Which solvable potential comes closest to the Cornell potential for strangeonium?

In the continuum in three dimensions, H = −2∇² + V(r), in GeV and GeV⁻¹, for two quarks of mass 0.5, with V(r) = −0.6/r + 0.15r. With n radial nodes, bound the levels (n = 2, ℓ = 1), (n = 0, ℓ = 4), (n = 3, ℓ = 0) and (n = 0, ℓ = 6) by pointwise comparison with solvable potentials. Errors, in brackets, are relative to the kinetic energy.

Bounds are rounded outwards (lower ones down, upper ones up). Errors and the gap come from the printed numbers.

Let U be V plus the centrifugal term. If U − W ≥ c everywhere, min–max puts each level above c plus W's level, and U − W ≤ c puts it below. Each c is proved in interval arithmetic, for rounded parameters. Only some of the forms tried are listed. On each side the last is the best, leaving aside any that barely improves on a simpler one. Errors are measured from the middle of the node count's interval.

For n = 2, ℓ = 1, U = −0.6/r + 0.15r + 4/r², and a validated node count gives 2.1174 < E < 2.1175, with a kinetic energy near 0.767.
- The Coulomb form, W = 2[s(s − 1)/r² − b/r], has the level 2[−b²/(2n + 2s)²]. With s = 2 and b = 4.36: W = 4/r² − 8.72/r and U − W ≥ 2.2072, tightest at r ≈ 7.4. Adding 2[−(4.36/8)²] ≈ −0.5941 gives E ≥ 1.613 (66%).
- The Pöschl–Teller form, W = 2[α²s(s − 1)/sinh²(αr) − α²b(b + 1) sech²(αr)], has the level 2[−α²(b − s − 2n)²] if b > s + 2n. With α = 0.076, s = 1.77 and b = 15.4: W = 0.0157442208/sinh²(0.076r) − 2.91757312 sech²(0.076r) and U − W ≥ 3.1587, tightest at r ≈ 2.5 and 12. Adding 2[−(0.076·9.63)²] ≈ −1.0713 gives E ≥ 2.087 (4.0%).
- From below, the search found no gain from moving s away from 2 in the Coulomb form.
- The oscillator form, W = 2[s(s − 1)/r² + b²r²], has the level 2[b(4n + 2s + 1)]. With s = 2 and b = 0.0619: W = 4/r² + 0.00766322r² and U − W ≤ 0.674, tightest at r ≈ 10. Adding 2[0.0619·13] ≈ 1.6094 gives E ≤ 2.284 (22%).
- The trigonometric Rosen–Morse form, W = 2[s(s − 1)α²/sin²(αr) − bα cot(αr)], has the level 2[−b²/(2n + 2s)² + α²(n + s)²] inside a wall at π/α. With α = 0.14, s = 2.96 and b = 3.38: W = 0.22742272/sin²(0.14r) − 0.9464 cot(0.14r) and U − W ≤ 1.4474, tightest at r ≈ 2.9 and 13. Adding 2[0.6944² − (3.38/9.92)²] ≈ 0.7322 gives E ≤ 2.180 (8.2%).
- From above, the search found no gain from moving s away from 2 in the oscillator form.
The gap is 12%. This is how far the two best curves lie from U:
r | 1.7 | 3.6 | 11 | 14 | 16
probability inside r | 2% | 15% | 50% | 89% | 98%
Pöschl–Teller, below | 0.059 | 0.028 | 0.006 | 0.019 | 0.079
trigonometric Rosen–Morse, above | 0.352 | 0.025 | 0.017 | 0.024 | 0.188

For n = 0, ℓ = 4, U = −0.6/r + 0.15r + 40/r², and a validated node count gives 1.99106 < E < 1.99107, with a kinetic energy near 0.711.
- Coulomb, with s = 5 and b = 5.8: W = 40/r² − 11.6/r and U − W ≥ 2.569, tightest at r ≈ 8.6. Adding 2[−(5.8/10)²] ≈ −0.6728 gives E ≥ 1.896 (13%).
- Pöschl–Teller, with α = 0.06, s = 4.65 and b = 20.4: W = 0.122202/sinh²(0.06r) − 3.143232 sech²(0.06r) and U − W ≥ 3.77471, tightest at r ≈ 11. Adding 2[−(0.06·15.75)²] ≈ −1.78605 gives E ≥ 1.9886 (0.35%).
- Oscillator, with s = 5 and b = 0.0652: W = 40/r² + 0.00850208r² and U − W ≤ 0.5952, tightest at r ≈ 9.3. Adding 2[0.0652·11] ≈ 1.4344 gives E ≤ 2.030 (5.5%).
- Trigonometric Rosen–Morse, with α = 0.11, s = 6.32 and b = 6.22: W = 0.81366208/sin²(0.11r) − 1.3684 cot(0.11r) and U − W ≤ 1.51285, tightest at r ≈ 6.8 and 11. Adding 2[0.6952² − (6.22/12.64)²] ≈ 0.48230 gives E ≤ 1.9952 (0.58%).

For n = 3, ℓ = 0, U = −0.6/r + 0.15r, and a validated node count gives 2.3092 < E < 2.3093, with a kinetic energy near 0.841.
- Pöschl–Teller, with α = 0.085, s = 0.75 and b = 14.2: W = −0.002709375/sinh²(0.085r) − 3.118888 sech²(0.085r) and U − W ≥ 3.0166, tightest at r ≈ 1.0 and 13. Adding 2[−(0.085·7.45)²] ≈ −0.8020 gives E ≥ 2.214 (11%).
- Oscillator, with s = 1 and b = 0.0582: W = 0.00677448r² and U − W ≤ 0.777, tightest at r ≈ 11. Adding 2[0.0582·15] ≈ 1.7460 gives E ≤ 2.523 (25%).
- Trigonometric Rosen–Morse, with α = 0.15, s = 1.91 and b = 2.47: W = 0.0782145/sin²(0.15r) − 0.741 cot(0.15r) and U − W ≤ 1.522, tightest at r ≈ 1.7 and 14. Adding 2[0.7365² − (2.47/9.82)²] ≈ 0.9583 gives E ≤ 2.481 (20%).

For n = 0, ℓ = 6, U = −0.6/r + 0.15r + 84/r², and a validated node count gives 2.48972 < E < 2.48973, with a kinetic energy near 0.867.
- Coulomb, with s = 7 and b = 9.15: W = 84/r² − 18.3/r and U − W ≥ 3.2588, tightest at r ≈ 11. Adding 2[−(9.15/14)²] ≈ −0.8543 gives E ≥ 2.404 (9.9%).
- Pöschl–Teller, with α = 0.048, s = 6.56 and b = 28.5: W = 0.1680703488/sinh²(0.048r) − 3.874176 sech²(0.048r) and U − W ≥ 4.70617, tightest at r ≈ 8.7. Adding 2[−(0.048·21.94)²] ≈ −2.21812 gives E ≥ 2.4880 (0.20%).
- Oscillator, with s = 7 and b = 0.0588: W = 84/r² + 0.00691488r² and U − W ≤ 0.7591, tightest at r ≈ 11. Adding 2[0.0588·15] ≈ 1.7640 gives E ≤ 2.524 (4.0%).
- Trigonometric Rosen–Morse, with α = 0.09, s = 8.71 and b = 9.16: W = 1.08789642/sin²(0.09r) − 1.6488 cot(0.09r) and U − W ≤ 1.81632, tightest at r ≈ 8.7 and 13. Adding 2[0.7839² − (9.16/17.42)²] ≈ 0.67600 gives E ≤ 2.4924 (0.31%).

By these comparisons, the step from (n = 0, ℓ = 4) up to (n = 2, ℓ = 1) is between 0.091 and 0.192, which proves their order.